From D towards DQG, one inequality at a time: SnH₂⁺, (5e, 6o)

The model geometry is C2v, with these bond lengths in Å: each Sn–H 1.73. Angle: H1–Sn–H2 120°. H is the Coulomb Hamiltonian of 5 electrons in the 6 natural orbitals of a ²A₁ CASSCF/def2-TZVP (core potential on Sn) solution, with 9 inner orbitals (4 a₁, 1 a₂, 2 b₁, 2 b₂) kept full. This finite model is defined by its integrals in double precision, and its lower bounds say nothing about the continuum.

Orbitals (C2v labels; main atomic weights):
1 (a₁): σ(Sn–H); Sn 5s 62%, H 1s 34%
2 (b₂): σ(Sn–H); H 1s 57%, Sn 5p 40%
3 (a₁): on Sn; Sn 5p 58%, Sn 5s 22%
4 (a₁): σ*(Sn–H); H 1s 47%, Sn 5p 33%
5 (b₂): σ*(Sn–H); Sn 5p 51%, H 1s 42%
6 (b₁): Sn 5pπ

The determinant Φ with occupations |221000⟩ and unpaired spins up lies at −214.1914 hartree. E is H's lowest doublet eigenvalue, in millihartree (mEh) from there, and −E will be called the correlation energy. Starting from the D lower bound, how much does each short violated inequality of type Q or G buy?

Energy bounds are rounded outwards (lower ones down, upper ones up). The gaps and percentages that follow come from the printed numbers.

⟨H⟩ is linear in the one- and two-electron density matrices (the moments), so its minimum under conditions that every state obeys is a lower bound, here certified in interval arithmetic. The minimizing moments are called the optimum. With annihilators a, occupations n = a†a and their total N, ⟨B†B⟩ ≥ 0 for any linear combination B of monomials aa (D), a†a† (Q) or a†a (G). With S_z = S = 1/2, the sum rules are ⟨X(N↑ − 3)⟩ = ⟨X(N↓ − 2)⟩ = ⟨XS₊⟩ = 0 for X = 1 or a†a.

Full CI (59 ²A₁ functions) gives a state Ψ with the leading weights |221000⟩ 0.954, |111110⟩ 0.0064, |201200⟩ 0.0061, |202100⟩ 0.0056, |210110⟩ 0.0040, |120002⟩ 0.0036 and occupations 1.969, 1.953, 1.000, 0.038, 0.025, 0.015. Ψ proves E ≤ −43.06 and is numerically exact, so a lower bound's gap to that is its own slack. D gives E ≥ −1141.0, a gap of 2550% of the correlation energy, and DQG gives E ≥ −47.11 (9.4%, in 0.2 s). Each step below finds a few monomials that expose a violation in the last optimum, imposes the condition on all their combinations (a small block of its matrix), and minimizes again. Progress is given as a share of the way from D to DQG. Moments are uncertified, and those of the D optimum include the occupations 2.290, 2.475, 0.079, 0.132, 0.022, 0.002.

Step 1. The optimum violates G on orbitals 1, 2 [σ(Sn–H)]. Take B₁ = a†₁↑a₂↓ and B₂ = a†₂↑a₁↓.
rounded mean of | Ψ | D
B₁†B₁ = (1−n₁↑)n₂↓ = n₂↓ − n₁↑n₂↓ | 0.007 | 0.074
B₂†B₂ = n₁↓(1−n₂↑) = n₁↓ − n₁↓n₂↑ | 0.016 | 0.009
B₁†B₂ = a†₂↓a₁↑a†₂↑a₁↓ = −a†₂↑a†₂↓a₁↓a₁↑ | −0.006 | 1.808
In the last column the cross term's size exceeds the Cauchy–Schwarz limit √(0.074×0.009) = 0.026. For B = B₁ − B₂, ⟨B†B⟩ = 0.074 + 0.009 − 2×1.808 = −3.533, against 0.035 in Ψ. Then E ≥ −767.8, up by 373.2, and 34% of the way.

Step 2. The optimum violates G on orbitals 1, 2 [σ(Sn–H)]. For B = a†₁↑a₂↑, B†B = (1−n₁↑)n₂↑ = n₂↑ − n₁↑n₂↑ has the mean 0.011 in Ψ, but −0.924 in that optimum. Then E ≥ −714.9, up by 52.9, and 39% of the way.

Step 3. The optimum violates G on orbitals 1, 2 [σ(Sn–H)] and 3 [on Sn]. Take B₁ = a†₁↓a₂↓ and B₂ = a†₂↑a₃↑.
rounded mean of | Ψ | after step 2
B₁†B₁ = (1−n₁↓)n₂↓ = n₂↓ − n₁↓n₂↓ | 0.019 | 0.082
B₂†B₂ = (1−n₂↑)n₃↑ = n₃↑ − n₂↑n₃↑ | 0.021 | −0.053
B₁†B₂ = a†₂↓a₁↓a†₂↑a₃↑ = −a†₂↑a†₂↓a₃↑a₁↓ | 0.006 | −0.890
The last column's −0.053 for B₂ is already impossible, and the cross term makes it worse. For B = B₁ + B₂, ⟨B†B⟩ = 0.082 − 0.053 − 2×0.890 = −1.751, against 0.052 in Ψ. Then E ≥ −646.5, up by 68.4, and 45% of the way.

Step 4. The optimum violates G on orbital 2 [σ(Sn–H)]. For B = a†₂↑a₂↓, B†B = (1−n₂↑)n₂↓ = n₂↓ − n₂↑n₂↓ has the mean 0.006 in Ψ, but −0.531 in that optimum. Then E ≥ −607.1, up by 39.4, and 49% of the way.

Step 5. The optimum violates Q on orbitals 1, 2 [σ(Sn–H)]. For B = a†₁↑a†₂↓, B†B = (1−n₁↑)(1−n₂↓) = 1 − n₁↑ − n₂↓ + n₁↑n₂↓ has the mean 0.005 in Ψ, but −0.533 in that optimum. Then E ≥ −526.4, up by 80.7, and 56% of the way.

Step 6. The optimum violates Q on orbitals 1, 2 [σ(Sn–H)] and 3 [on Sn]. Take B₁ = a†₂↑a†₂↓ and B₂ = a†₁↑a†₃↓.
rounded mean of | Ψ | after step 5
B₁†B₁ = (1−n₂↑)(1−n₂↓) = 1 − n₂↑ − n₂↓ + n₂↑n₂↓ | 0.016 | −0.071
B₂†B₂ = (1−n₁↑)(1−n₃↓) = 1 − n₁↑ − n₃↓ + n₁↑n₃↓ | 0.010 | −0.078
B₁†B₂ = a₂↓a₂↑a†₁↑a†₃↓ = a†₁↑a†₃↓a₂↓a₂↑ | 0.002 | −0.385
The last column's −0.078 for B₂ is already impossible, and the cross term makes it worse. For B = B₁ + B₂, ⟨B†B⟩ = −0.071 − 0.078 − 2×0.385 = −0.919, against 0.030 in Ψ. Then E ≥ −468.0, up by 58.4, and 62% of the way.

Step 7. The optimum violates G on orbitals 1, 2 [σ(Sn–H)] and 4 [σ*(Sn–H)]. Take B₁ = a†₄↑a₂↑ and B₂ = a†₁↑a₂↑.
rounded mean of | Ψ | after step 6
B₁†B₁ = n₂↑(1−n₄↑) = n₂↑ − n₂↑n₄↑ | 0.970 | 0.597
B₂†B₂ = (1−n₁↑)n₂↑ = n₂↑ − n₁↑n₂↑ | 0.011 | 0.000
B₁†B₂ = −n₂↑a†₁↑a₄↑ | 0.024 | 0.599
In the last column B₂ has a mean square of about zero, which by Cauchy–Schwarz leaves no room for such a cross term. For B = B₁ − B₂, ⟨B†B⟩ = 0.597 + 0.000 − 2×0.599 = −0.601, against 0.933 in Ψ. Then E ≥ −457.3, up by 10.7, and 63% of the way.

Step 8. The optimum violates G on orbitals 1 [σ(Sn–H)] and 3 [on Sn]. Take B₁ = a†₁↑a₃↓ and B₂ = a†₃↑a₁↓.
rounded mean of | Ψ | after step 7
B₁†B₁ = (1−n₁↑)n₃↓ = n₃↓ − n₁↑n₃↓ | 0.001 | 0.031
B₂†B₂ = n₁↓(1−n₃↑) = n₁↓ − n₁↓n₃↑ | 0.006 | −0.073
B₁†B₂ = a†₃↓a₁↑a†₃↑a₁↓ = −a†₃↑a†₃↓a₁↓a₁↑ | 0.000 | 0.385
The last column's −0.073 for B₂ is already impossible, and the cross term makes it worse. For B = B₁ − B₂, ⟨B†B⟩ = 0.031 − 0.073 − 2×0.385 = −0.812, against 0.007 in Ψ. Then E ≥ −452.1, up by 5.2, and 63% of the way.

Step 9. The optimum violates G on orbitals 1, 2 [σ(Sn–H)] and 3 [on Sn]. Take B₁ = a†₃↑a₁↓ and B₂ = a†₂↑a₂↓.
rounded mean of | Ψ | after step 8
B₁†B₁ = n₁↓(1−n₃↑) = n₁↓ − n₁↓n₃↑ | 0.006 | 0.165
B₂†B₂ = (1−n₂↑)n₂↓ = n₂↓ − n₂↑n₂↓ | 0.006 | 0.000
B₁†B₂ = a†₁↓a₃↑a†₂↑a₂↓ = −a†₁↓a†₂↑a₃↑a₂↓ | −0.005 | 0.471
In the last column B₂ has a mean square of about zero, which by Cauchy–Schwarz leaves no room for such a cross term. For B = B₁ − B₂, ⟨B†B⟩ = 0.165 + 0.000 − 2×0.471 = −0.777, against 0.022 in Ψ. Then E ≥ −425.2, up by 26.9, and 65% of the way.

Step 10. The optimum violates G on orbitals 1, 2 [σ(Sn–H)], 3 [on Sn] and 5 [σ*(Sn–H)]. Take B₁ = a†₃↑a₅↑ and B₂ = a†₂↑a₁↑.
rounded mean of | Ψ | after step 9
B₁†B₁ = (1−n₃↑)n₅↑ = n₅↑ − n₃↑n₅↑ | 0.004 | 0.065
B₂†B₂ = n₁↑(1−n₂↑) = n₁↑ − n₁↑n₂↑ | 0.021 | 0.009
B₁†B₂ = a†₅↑a₃↑a†₂↑a₁↑ = a†₂↑a†₅↑a₃↑a₁↑ | 0.000 | −0.395
In the last column the cross term's size exceeds the Cauchy–Schwarz limit √(0.065×0.009) = 0.024. For B = B₁ + B₂, ⟨B†B⟩ = 0.065 + 0.009 − 2×0.395 = −0.716, against 0.025 in Ψ. Then E ≥ −406.8, up by 18.4, and 67% of the way.

Some later steps, taken in the same way:
step | type | the block's lowest eigenvalue | E ≥ | of the way | gap over −E
15 | Q | −0.22 | −357.8 | 72% | 731%
20 | Q | −0.22 | −306.4 | 76% | 612%
30 | G | −0.12 | −231.2 | 83% | 437%
40 | Q | −0.072 | −181.8 | 88% | 322%

At step 10, withdrawing the block of step 1, 2, 3, 4, 5, 6, 7, 8, 9 or 10 would cost 150.4, under 0.1, 59.2, under 0.1, 96.4, 43.8, 5.1, 11.0, 33.8 or 18.4 mEh. After step 40, the whole matrices still have an eigenvalue of −0.33 in Q and −0.48 in G.